A two-dimensional donor with Rashba coupling, in an in-plane Zeeman field

In effective atomic units, H = ½p² + 0.25(σ_xp_y − σ_yp_x) − 0.1σ_x − 1/r, with Pauli matrices σ. Enclose E, the lowest level with even parity under x → −x combined with σ_x, in the 2D continuum.

Bounds are rounded outwards (lower ones down, upper ones up), and each ε up to which W ≥ 0 is proved is rounded down. Gaps and percentages come from the printed numbers.

Without the attraction, H₀ has the lowest band ½p² − √((0.25p_y − 0.1)² + (0.25p_x)²). At its minimum the spin lies along the field, and the energy is E₀ = −0.25²/2 − 0.1 = −0.13125. Below, a label (m, spin) stands for its normalized projection on the mirror sector, so that m = 0 with ↑ has the spinor (|↑⟩ + |↓⟩)/√2.

Absorbing the coupling into a matrix gauge field costs at most (0.0625 + 0.0625)/2, so the diamagnetic inequality gives E ≥ −2 − 0.0625 − 0.1 = −2.1625. Giving 0.44p² to the attraction puts its lowest level in this sector, n = 1/2, at −2/0.88. Then the band of H₀ − 0.44p² starts at −0.25²/0.24 − 0.1 = −173/480. Together, E ≥ −2.634. From above, the trial function e^(−λr) with n, m, spin = 1/2, 0, ↑ has ⟨H⟩ = 0.5λ² − 2λ − 0.1, and λ = 2 gives E ≤ −2.1.

To prove E ≥ ε, show that H − ε has no negative eigenvalue. For a share t of the kinetic energy, write H − ε = [t(p² + λ²)/2 − 1/r] + W. The bracket is diagonal in the Sturmians, which are Coulomb functions with the common exponent λ and ⟨1/r⟩ = 1. Its entries are tλn − 1, with n = radial nodes + |m| + ½, so only the first few are negative. If W ≥ 0, then W ≥ WP(PWP)⁻¹PW for any projector P (Aronszajn), and with P on a few Sturmians that leaves a finite matrix. For one function φ, with w = ⟨s, Wφ⟩ on each Sturmian s, the determinant changes sign, so that one negative eigenvalue is lifted, if ⟨φ, Wφ⟩ + Σw²/(tλn − 1) < 0. Sturmians left out of a table have w = 0.

Take t = 0.89, λ = 2 and ε = −2.167. Then the band of H₀ − 0.445p² starts at −0.25²/0.22 − 0.1 = −169/440. That is at least ε + tλ²/2 = −0.387, so W ≥ 0. For the single Sturmian φ with n, m, spin = 1/2, 0, ↑,
  Wφ = [0.11/r + 0.167 + 0.25(σ_xp_y − σ_yp_x) − 0.1σ_x]φ.
The table has each operator's element between s and φ at λ = 1. By scaling, w is their sum with the weights 0.167/2 = 0.0835, 0.25 and −0.1/2 = −0.05, plus 0.11 for s = φ.
s (n, m, spin) | overlap | σ_xp_y − σ_yp_x | σ_x | w | tλn − 1 | w²/(tλn − 1)
1/2, 0, ↑ | 1/2 | 0 | 1/2 | 0.12675 | −0.11 | −0.14605
3/2, 0, ↑ | −1/2 | 0 | −1/2 | −0.016750 | 1.67 | 1.68e-4
3/2, 1, ↓ | 0 | √2/2 | 0 | 0.17678 | 1.67 | 0.018713
The last column and ⟨φ, Wφ⟩ = 0.12675 add up to −4.2e-4 < 0. That lifts the bracket's only negative entry, so E ≥ −2.167.

Now P takes all Sturmians with n ≤ N. The upper bound is Rayleigh–Ritz's in the same shells, with its own λ, and both are checked in interval arithmetic.
N | functions | λ | t | lower | upper | gap/binding | seconds, given λ
1/2 | 1 | 2 | 0.89 | −2.1657 | −2.100 | 0.032 | 0.009
3/2 | 4 | 2.1 | 0.84 | −2.159791 | −2.15951 | 1.4e-4 | 0.009
5/2 | 9 | 2.1 | 0.84 | −2.1597593 | −2.1597572 | 1.0e-6 | 0.009
The binding energy obeys 2.0285072 ≤ E₀ − E ≤ 2.0285093, and relative gaps use its lower end. The earlier lower bounds fall short of the best upper one by 0.14% (diamagnetic inequality), 23% (shared kinetic energy) and 0.36% (one-function projection).

Perturbation theory from −2 adds −0.1 at first order, and −0.0625 (|m| = 1) at second order. Its total, −2.16250, is below the best lower bound by 0.14% of the binding energy.

At N = 3/2 and λ = 2.1, a small t leaves more Sturmians with tλn < 1, and a large t makes W ≥ 0 fail sooner:
t | 1/(tλ) | W ≥ 0 is proved up to ε = | lower
0.08 | 5.95 | −0.311 | none found
0.2 | 2.38 | −0.581 | −2.180
0.5 | 0.952 | −1.265 | −2.16012
0.84 | 0.567 | −2.148 | −2.159791
0.92 | 0.518 | −2.520 | −2.520

The best Ritz function's moments (uncertified), with the first trial's in brackets, are ⟨1/r⟩ ≈ 4.00 (4.00), ⟨r⟩ ≈ 0.499 (0.500), ⟨σ_xp_y − σ_yp_x⟩ ≈ −0.474 (0) and ⟨σ_x⟩ ≈ 0.981 (1.00). The weights of abs(m) = 0 and 1 are 0.9795 and 0.0205.

Varying a factor on the coupling:
factor | E₀ | binding at least | at most
0.3 | −0.1028 | 2.0026 | 2.0027
0.7 | −0.1153 | 2.0141 | 2.0142
1 | −0.13125 | 2.0285 | 2.0286
1.4 | −0.16125 | 2.0548 | 2.0549

The sector's lowest level of H + gσ_x is concave in g, and its slope is the mean ⟨σ_x⟩. So the chords between lower bounds at ±g and E ≤ −2.1597572 enclose that mean.
g | lower at g | lower at −g | mean ≥ | ≤
0.03 | −2.1303371 | −2.1892071 | 0.98067 | 0.98167
0.003 | −2.1568159 | −2.1627029 | 0.9804 | 0.9819
0.0003 | −2.1594649 | −2.1600536 | 0.974 | 0.988